Covering a molecule with small reduced density matrices: 10 electrons in 8 orbitals of formaldehyde oxide with its C–O2 bond stretched to 3.00 Å

Formaldehyde oxide (CH₂O₂, SMILES C=[O+][O-], with its heavy atoms numbered from the left), with its C–O2 bond stretched from 1.25 to 3.00 Å. It lies in the xy plane. Bond lengths in Å: O2–O3 1.29; C–H5 1.08. We keep 10 electrons in 8 localized RHF/cc-pVDZ orbitals, and freeze the other 14. Filled in the mean field: 1 = σ(C–H5), 2 = sp(C), 3 = pz(O2), 4 = π(O2–O3), 5 = pz(O3). Empty: 6 = pz(C), 7 = π*(O2–O3), 8 = σ*(C–H5).

H = Σ h_pq E_pq + ½ Σ (pq|rs)(E_pq E_rs − δ_qr E_ps), where E_pq = a_p†a_q + b_p†b_q, and a and b annihilate up and down electrons. Our bounds are for this finite model, defined by these rounded integrals, with h_pq = h_qp, (pq|rs) = (qp|rs) = (rs|pq) and all others zero. Repulsion integrals under 3 were replaced by their mean field. All energies are in millihartree.
h11 = −3111, h22 = −2973, h33 = −3914, h44 = −3910, h55 = −3763, h66 = −2764, h77 = −3765, h88 = −2212, h12 = −164, h14 = 5, h17 = 25, h18 = −256, h24 = 7, h27 = −59, h28 = −28, h35 = −116, h36 = 18, h47 = −83, h48 = −16, h78 = 6
(11|11) = 712, (11|22) = 435, (11|33) = 154, (11|44) = 138, (11|55) = 120, (11|66) = 499, (11|77) = 143, (11|88) = 640, (22|22) = 619, (22|33) = 206, (22|44) = 184, (22|55) = 156, (22|66) = 530, (22|77) = 191, (22|88) = 444, (33|33) = 828, (33|44) = 531, (33|55) = 367, (33|66) = 171, (33|77) = 570, (33|88) = 155, (44|44) = 571, (44|55) = 545, (44|66) = 155, (44|77) = 584, (44|88) = 139, (55|55) = 824, (55|66) = 135, (55|77) = 550, (55|88) = 122, (66|66) = 610, (66|77) = 160, (66|88) = 488, (77|77) = 618, (77|88) = 144, (88|88) = 632
(12|12) = 24, (16|16) = 42, (18|18) = 151, (26|26) = 62, (27|27) = 6, (28|28) = 31, (34|34) = 19, (35|35) = 3, (37|37) = 23, (45|45) = 21, (47|47) = 216, (57|57) = 21, (68|68) = 29
(11|12) = 8, (11|17) = 6, (11|18) = 7, (11|27) = −27, (11|28) = 38, (11|47) = 18, (22|12) = 31, (22|18) = 101, (22|24) = 5, (22|27) = −37, (22|28) = −5, (22|36) = 3, (22|47) = 27, (33|12) = 6, (33|14) = −3, (33|17) = −5, (33|18) = 12, (33|24) = 8, (33|27) = 23, (33|28) = −4, (33|35) = −3, (33|36) = −9, (33|47) = 185, (33|48) = 3, (44|12) = 4, (44|17) = −5, (44|18) = 11, (44|24) = −6, (44|27) = 29, (44|28) = −5, (44|36) = −5, (44|47) = −8, (44|48) = 3, (55|17) = −5, (55|18) = 9, (55|24) = −19, (55|27) = 31, (55|28) = −5, (55|35) = −3, (55|36) = −3, (55|47) = −184, (55|48) = 4, (66|12) = 20, (66|17) = 3, (66|18) = 116, (66|27) = −34, (66|28) = 3, (66|36) = 3, (66|47) = 19, (66|78) = 3, (77|12) = 5, (77|17) = −6, (77|18) = 12, (77|24) = −5, (77|27) = 30, (77|28) = −5, (77|35) = −4, (77|36) = −5, (77|47) = 11, (77|48) = 4, (88|12) = 4, (88|17) = 5, (88|18) = −7, (88|27) = −28, (88|28) = 29, (88|47) = 17
(12|18) = 16, (12|28) = 18, (16|26) = 27, (16|68) = 31, (18|27) = −9, (18|28) = −12, (24|47) = 15, (26|67) = −5, (26|68) = 19, (27|47) = −5, (28|78) = −3, (34|37) = 20, (45|57) = −20

We want to raise a lower bound on the energy E of the lowest singlet by treating small clusters of orbitals exactly. Which clusters should they be, and how much does it matter that they agree where they overlap? The variational 2-RDM (two-electron reduced density matrix) lower bound, or bootstrap, is a semidefinite program. Its unknowns are the one- and two-body moments (expectation values), and it minimizes ⟨H⟩ under conditions that the true state meets. The moments that it finds, the minimizer, need not be those of any state. They can be taken real, and averaged over spin rotations and the changes of orbitals' signs that leave H unchanged. We start with the sum rules ⟨N⟩ = 10, ⟨E_pq N⟩ = 10⟨E_pq⟩ and ⟨S²⟩ = 0, and with ⟨O†O⟩ ≥ 0 for every O that removes two electrons (the P condition), adds two (Q) or moves one (G). At each step we try several further conditions, and keep the cheapest that gains at least three quarters as much as the best.

For orbital 1, say, α1 = a1†a1, β1 = b1†b1, α1′ = 1 − α1, n1 = E11, m1 = 2 − n1, q1 = n1 − 1, S1 is its spin, and z1, s1 and d1 project on zero, single and double occupation. A configuration lists the number of electrons in each orbital. The upper bound comes from a trial state, here the lowest singlet eigenvector, at −20720.075. Its main configurations, with their weights rounded down, are 21122110 43.0%, 21221110 41.7%, 21112120 3.8%, 21211120 3.1%, 12122110 2.1%, 12221110 1.9%. Numbers are computed in floating point unless they are called proved. Proved bounds are rounded outwards. Unproved energies and gains can be off by 1 in their last digit, as we round them so that they add up. Working uses the printed numbers, an expectation value given without working uses the unrounded moments, and a 0 may be a small number rounded.

Step 1. P, Q and G give −20726.296, which leaves a gap of 6.221. We show a few of the moments, rounded, in units of 10⁻⁴. We mostly pick ones that differ a lot from the trial state's, or that a test below depends on.
moment | meaning | trial state | minimizer
d8 | σ*(C–H5) doubly occupied | 72 | 112
s6 | pz(C) singly occupied | 9996 | 9442
m3q7 | holes in pz(O2) times excess electrons in π*(O2–O3) | 322 | 537
m5q7 | holes in pz(O3) times excess electrons in π*(O2–O3) | 229 | 429
S6·S7 | spin correlation of pz(C) and π*(O2–O3) | −4436 | −3284
E74² | a pair from π(O2–O3) to π*(O2–O3) | −30 | −309
E61E86 | electrons from σ(C–H5) to pz(C) and from pz(C) to σ*(C–H5) | −613 | −907
Against the trial state, the minimizer changes the terms of H that move no electrons by +6.14. Among the others, it saves most on moving a pair from π(O2–O3) to π*(O2–O3) (−6.03), then an electron from σ(C–H5) to σ*(C–H5) (−2.75), then an electron from sp(C) to π*(O2–O3) (−2.73).

Erdahl's T1 condition is ⟨O†O + OO†⟩ ≥ 0 for any sum O of products of three annihilators. The three-body terms cancel. T2 is like T1, but for products of a creator followed by two annihilators. The negative eigenvalues of the whole T1 matrix, over spin orbitals, add up to −5294 in those units, with most weight on products of the orbitals 266 (11%), 267 (8%), 226 (6%) and 178 (6%). Those of T2 add up to −38580, led by 7†26 (3%), 3†26 (3%), 5†26 (3%) and 6†26 (2%).

To find the numbered tests, we scan thousands of simple inequalities at the minimizer, and pick a few that it breaks, favouring short ones with a large estimated gain.

(1) This tests the amplitude for moving an electron from σ(C–H5) to σ*(C–H5) with the T2 operators u = b8†a1a8, v = b1†a1a8 and w = b6†a6a8, writing (u,v) for ⟨u†v + vu†⟩.
(u,u) = ⟨α1α8β8′ + α1′α8′β8⟩ = ⟨α8 − α1′α8 + α1′β8 − α8β8⟩ = 116 − 115 + 114 − 112 = 3
(v,v) = ⟨α1β1′α8 + α1′β1α8′⟩ = ⟨α1′ − α1′β1′ − α1′α8 + β1′α8⟩ = 337 − 113 − 115 + 114 = 223
(w,w) = ⟨α6β6′α8 + α6′β6α8′⟩ = ⟨β6 − α6β6 + α6α8 − β6α8⟩ = 4732 − 11 + 58 − 75 = 4704
(u,v) = ⟨b8†b1α1′ − b8†b1α8⟩ = −23 − 10 = −33
(u,w) = ⟨−a6†b8†b6a1⟩ = 347
(v,w) = ⟨−a1†b6†b1a6⟩ = 66
For O = 16u + 2v − w, (O,O) = 256(3) + 4(223) + 4704 + 64(−33) − 32(347) − 4(66) = −7116, which is impossible. The trial state gives 3110.

(2) X = α3′ + β3′ + α5′ + β5′ − α7 takes integer values, so X(X − 1) ≥ 0.
⟨½X(X − 1)⟩ = ⟨α7 + α3′β3′ + α3′α5′ + β3′α5′ + α3′β5′ + β3′β5′ − α3′α7 − β3′α7 + α5′β5′ − α5′α7 − β5′α7⟩ = 5194 + 10 + 0 + 44 + 44 + 0 − 1031 − 1753 + 9 − 958 − 1622 = −63, which is impossible. The trial state gives 2.5.

We can ask that a few orbitals have a positive reduced density matrix, with only the electron numbers and spins that the other orbitals can complete. Its higher moments are new unknowns, shared with any other condition on those orbitals.
A condition's cost is its number of Lagrange multipliers: one for an equation or inequality, and r(r + 1)/2 for each spin block with r rows, which makes 6304 for P, Q and G. Its least eigenvalue is that of its matrix at the current minimizer, in the moments' units, with a row for each distinct product of operators. Its gain is the rise in the bound when we add it and solve again. A density matrix has a row for each allowed state. Higher moments are chosen to make the least eigenvalue as large as possible, even where kept conditions share them.
We rank the small sets of orbitals by an estimate of their gain, and try the leading ones and a few others. Once we have kept two sets of four orbitals, we rank only sets of three, and try a set of four only if a test points to it or it was a runner-up in the last step.
condition | cost | least eigenvalue | gain
density matrix of {1,2,8} | 105 | −4.4 | 1.146
density matrix of {1,6,8} | 105 | −4.8 | 1.672
density matrix of {2,6,8} | 105 | −6.1 | 0.948
density matrix of {3,5,7} | 105 | −0.96 | 0.163
density matrix of {4,6,7} | 105 | −4.6 | 0.055
density matrix of {1,2,6,8} | 902 | −2.6 | 3.627
density matrix of {1,6,7,8} | 902 | −3.0 | 2.241
We keep the density matrix of {1,2,6,8}, and the gap falls to 2.594.

T2′ extends T2 by letting each of its two squares add its own single annihilators, on any of the same orbitals, to O. Braces limit O to some orbitals. Doublet or quartet limits O to that spin. An independent density matrix keeps its higher moments to itself, which matters only if it has two or more orbitals in common with another. Three-positivity is ⟨O†O⟩ ≥ 0 for every O with terms of degree one and three, with the three-body moments as new unknowns.
How much of that density matrix was needed? Each of these follows from it, and is tried in its place.
condition | cost | least eigenvalue | gain | part of its gain
T1 on {1,2,6,8} | 220 | −70 | 2.470 | 68%
quartet T2 on {1,2,6,8} | 300 | −37 | 1.322 | 36%
density matrices of {1,2,6}, {1,2,8}, {1,6,8} and {2,6,8} | 420 | −6.5 | 3.023 | 83%
independent density matrices of {1,2,6}, {1,2,8}, {1,6,8} and {2,6,8} | 420 | – | 2.844 | 78%
T2′ on {1,2,6,8} | 2928 | −111 | 3.338 | 92%
T1 on {1,2,6,8} plus T2′ on {1,2,6,8} | 3148 | – | 3.403 | 94%
three-positivity on {1,2,6,8} | 5732 | −94 | 3.595 | 99%

Step 2.
moment | meaning | trial state | minimizer
q6 | excess electrons in pz(C) | −4 | −261
s6 | pz(C) singly occupied | 9996 | 9716
S6·S7 | spin correlation of pz(C) and π*(O2–O3) | −4436 | −3608
E74² | a pair from π(O2–O3) to π*(O2–O3) | −30 | −211
E23E67 | electrons from pz(O2) to sp(C) and from π*(O2–O3) to pz(C) | 16 | 2670

(3) This tests the amplitude for moving two electrons from pz(O2) and π*(O2–O3) to sp(C) and pz(C) with the T2 operators u = b7†a6b6, v = a2†a3a6 and w = b2†b3a6.
(u,u) = ⟨α6β6β7′ + α6′β6′β7⟩ = ⟨β7 + α6β6 − α6β7 − β6β7⟩ = 5233 + 11 − 3818 − 1412 = 14
(v,v) = ⟨α2′α3α6 + α2α3′α6′⟩ = ⟨α6 + α2α3′ − α2α6 − α3′α6⟩ = 4869 + 2028 − 3344 − 2261 = 1292
(w,w) = ⟨β2′β3α6 + β2β3′α6′⟩ = ⟨α6 + β2β3′ − β2α6 − β3′α6⟩ = 4869 + 2028 − 1851 − 283 = 4763
(u,v) = ⟨−a2†b6†b7a3⟩ = −449
(u,w) = ⟨−b2†b6†b7b3⟩ = −886
(v,w) = ⟨a2†b3†b2a3⟩ = 1292
For O = 11u + 2v + w, (O,O) = 121(14) + 4(1292) + 4763 + 44(−449) + 22(−886) + 4(1292) = −22455, which is impossible. The trial state gives 17344.

(4) X = α6 + β6 − β4′ takes integer values, so X(X − 1) ≥ 0.
⟨½X(X − 1)⟩ = ⟨β4′ − β4′α6 − β4′β6 + α6β6⟩ = 390 − 132 − 297 + 11 = −28, which is impossible. The trial state gives 0.2.

condition | cost | least eigenvalue | gain if independent | gain
density matrix of {4,6} | 15 | −6.9 | – | 0.010
density matrix of {1,2,7} | 105 | −4.5 | 0.052 | 0.085
density matrix of {1,5,7} | 105 | −0.37 | – | 0.000
density matrix of {2,6,7} | 105 | −7.8 | 0.072 | 0.075
density matrix of {6,7,8} | 105 | −2.5 | 0.016 | 0.028
density matrix of {2,3,6,7} | 902 | −8.7 | 0.630 | 0.635
density matrix of {3,4,5,7} | 902 | −1.3 | – | 0.665
We keep the density matrix of {3,4,5,7}, and the gap falls to 1.929.

Step 3.
moment | meaning | trial state | minimizer
z4 | π(O2–O3) empty | 1 | 13
S1·S7 | spin correlation of σ(C–H5) and π*(O2–O3) | −226 | −374
S2·S4 | spin correlation of sp(C) and π(O2–O3) | −365 | −528
S6·S7 | spin correlation of pz(C) and π*(O2–O3) | −4436 | −3947
E72 | an electron from sp(C) to π*(O2–O3) | 1315 | 1455

The negative eigenvalues of T1 add up to −2616, led by 266 (24%), 226 (19%), 178 (9%) and 168 (4%). Those of T2 add up to −25524, led by 7†26 (5%), 3†26 (3%), 5†26 (3%) and 7†66 (2%).

(5) W = 8 S2·S4 + 5 S4·S6 vanishes unless π(O2–O3) has an unpaired electron. If only orbital 2 has one too, W ≥ −6, and if only 6 has, W ≥ −15/4. If both have, W is 13/4 in the quartet and −27/4 or ¼ in the doublets. So W ≥ −(27/4) s4.
⟨(27/4) s4 + 8 S2·S4 + 5 S4·S6⟩ = (27/4)(754) + 8(−528) + 5(−244) = −354.5, which is impossible. The trial state gives 386.

condition | cost | least eigenvalue | gain if independent | gain
density matrix of {1,2,7} | 105 | −3.1 | 0.045 | 0.070
density matrix of {1,4,6} | 105 | −1.8 | 0.014 | 0.014
density matrix of {2,4,6} | 105 | −6.2 | 0.064 | 0.064
density matrix of {2,4,7} | 105 | −1.4 | 0.047 | 0.098
density matrix of {6,7,8} | 105 | −1.3 | 0.005 | 0.010
density matrix of {2,3,6,7} | 902 | −8.1 | 0.567 | 0.578
We keep the density matrix of {2,3,6,7}, and the gap falls to 1.351.

Step 4.
moment | meaning | trial state | minimizer
z1 | σ(C–H5) empty | 77 | 81
S1·S5 | spin correlation of σ(C–H5) and pz(O3) | −108 | −8
S1·S7 | spin correlation of σ(C–H5) and π*(O2–O3) | −226 | −372
S6·S7 | spin correlation of pz(C) and π*(O2–O3) | −4436 | −4085
E74² | a pair from π(O2–O3) to π*(O2–O3) | −30 | −86
Against the trial state, the minimizer changes the terms of H that move no electrons by +1.39. Among the others, it saves most on moving a pair from π(O2–O3) to π*(O2–O3) (−1.20), then an electron from sp(C) to π*(O2–O3) (−0.85), then an electron from π(O2–O3) to sp(C) (−0.45).

(6) W = 3 S1·S7 − 5 S1·S6 vanishes unless σ(C–H5) has an unpaired electron. If only orbital 7 has one too, W ≥ −9/4, and if only 6 has, W ≥ −5/4. If both have, W is −½ in the quartet and −3 or 4 in the doublets. So W ≥ −3 s1.
⟨3 s1 + 3 S1·S7 − 5 S1·S6⟩ = 3(483) + 3(−372) − 5(99) = −162, which is impossible. The trial state gives 265.

condition | cost | least eigenvalue | gain if independent | gain
density matrix of {1,2,7} | 105 | −4.4 | 0.085 | 0.122
density matrix of {1,6,7} | 105 | −3.8 | 0.048 | 0.059
density matrix of {2,4,6} | 105 | −4.2 | 0.056 | 0.060
density matrix of {2,4,7} | 105 | −0.87 | 0.019 | 0.079
The last addition has raised the gain of the density matrix of {1,2,7} from 0.070 to 0.122. We keep the density matrix of {1,2,7}, and the gap falls to 1.229.

Step 5.
moment | meaning | trial state | minimizer
q6 | excess electrons in pz(C) | −4 | −98
S2·S4 | spin correlation of sp(C) and π(O2–O3) | −365 | −509
S4·S6 | spin correlation of π(O2–O3) and pz(C) | −367 | −236
E74² | a pair from π(O2–O3) to π*(O2–O3) | −30 | −85
E87q6 | an electron from π*(O2–O3) to σ*(C–H5), times excess electrons in pz(C) | 0 | −78

The negative eigenvalues of T1 add up to −1197, led by 168 (10%), 148 (10%), 178 (9%) and 138 (7%). Those of T2 add up to −11158, led by 2†18 (2%), 4†24 (2%), 7†18 (2%) and 6†18 (2%).

(7) This tests the amplitude for moving an electron from π*(O2–O3) to σ*(C–H5) with the T2 operators u = b8†a6b6 and v = b7†a6b6.
(u,u) = ⟨α6β6β8′ + α6′β6′β8⟩ = ⟨β8 + α6β6 − α6β8 − β6β8⟩ = 97 + 7 − 56 − 40 = 8
(v,v) = ⟨α6β6β7′ + α6′β6′β7⟩ = ⟨β7 + α6β6 − α6β7 − β6β7⟩ = 5264 + 7 − 4000 − 1220 = 51
(u,v) = ⟨b8†b7 − b8†b7α6 − b8†b7β6⟩ = −86 − (−84) − (−42) = 40
For O = 2u − v, (O,O) = 4(8) + 51 − 4(40) = −77, which is impossible. The trial state gives 3.2.

condition | cost | least eigenvalue | gain if independent | gain
density matrix of {1,7,8} | 105 | −0.64 | 0.012 | 0.036
density matrix of {2,4,6} | 105 | −3.3 | 0.036 | 0.040
density matrix of {2,4,7} | 105 | −0.64 | 0.011 | 0.068
density matrix of {3,5,6} | 105 | −1.6 | 0.024 | 0.035
density matrix of {4,5,8} | 105 | −0.44 | 0.000 | 0.000
density matrix of {6,7,8} | 105 | −1.4 | 0.007 | 0.014
We keep the density matrix of {2,4,7}, and the gap falls to 1.161.

These five additions cost 2916. Leaving out each addition in turn would lose 2.963, 0.650, 0.599, 0.111 and 0.068. For comparison, P, Q and G would leave 2.051 with all of T1 at a cost of 15792, or 0.099 with all of T2′ at a cost of 164856.

For the conditions that we kept, the Lagrange multipliers write H as a constant plus terms with nonnegative expectation values (a sum-of-squares certificate, too long to print). Rounding them and the trial state, checking in exact arithmetic and rounding the result outwards proves −20721.237 ≤ E ≤ −20720.075.
Evaluating the certificate in the trial state shows where the remaining gap is, rounded so as to add up: 0.038 in P, 0.210 in Q, 0.576 in G, 0.045 in the density matrix of {1,2,6,8}, 0.116 in the density matrix of {3,4,5,7}, 0.102 in the density matrix of {2,3,6,7}, 0.034 in the density matrix of {1,2,7} and 0.040 in the density matrix of {2,4,7}.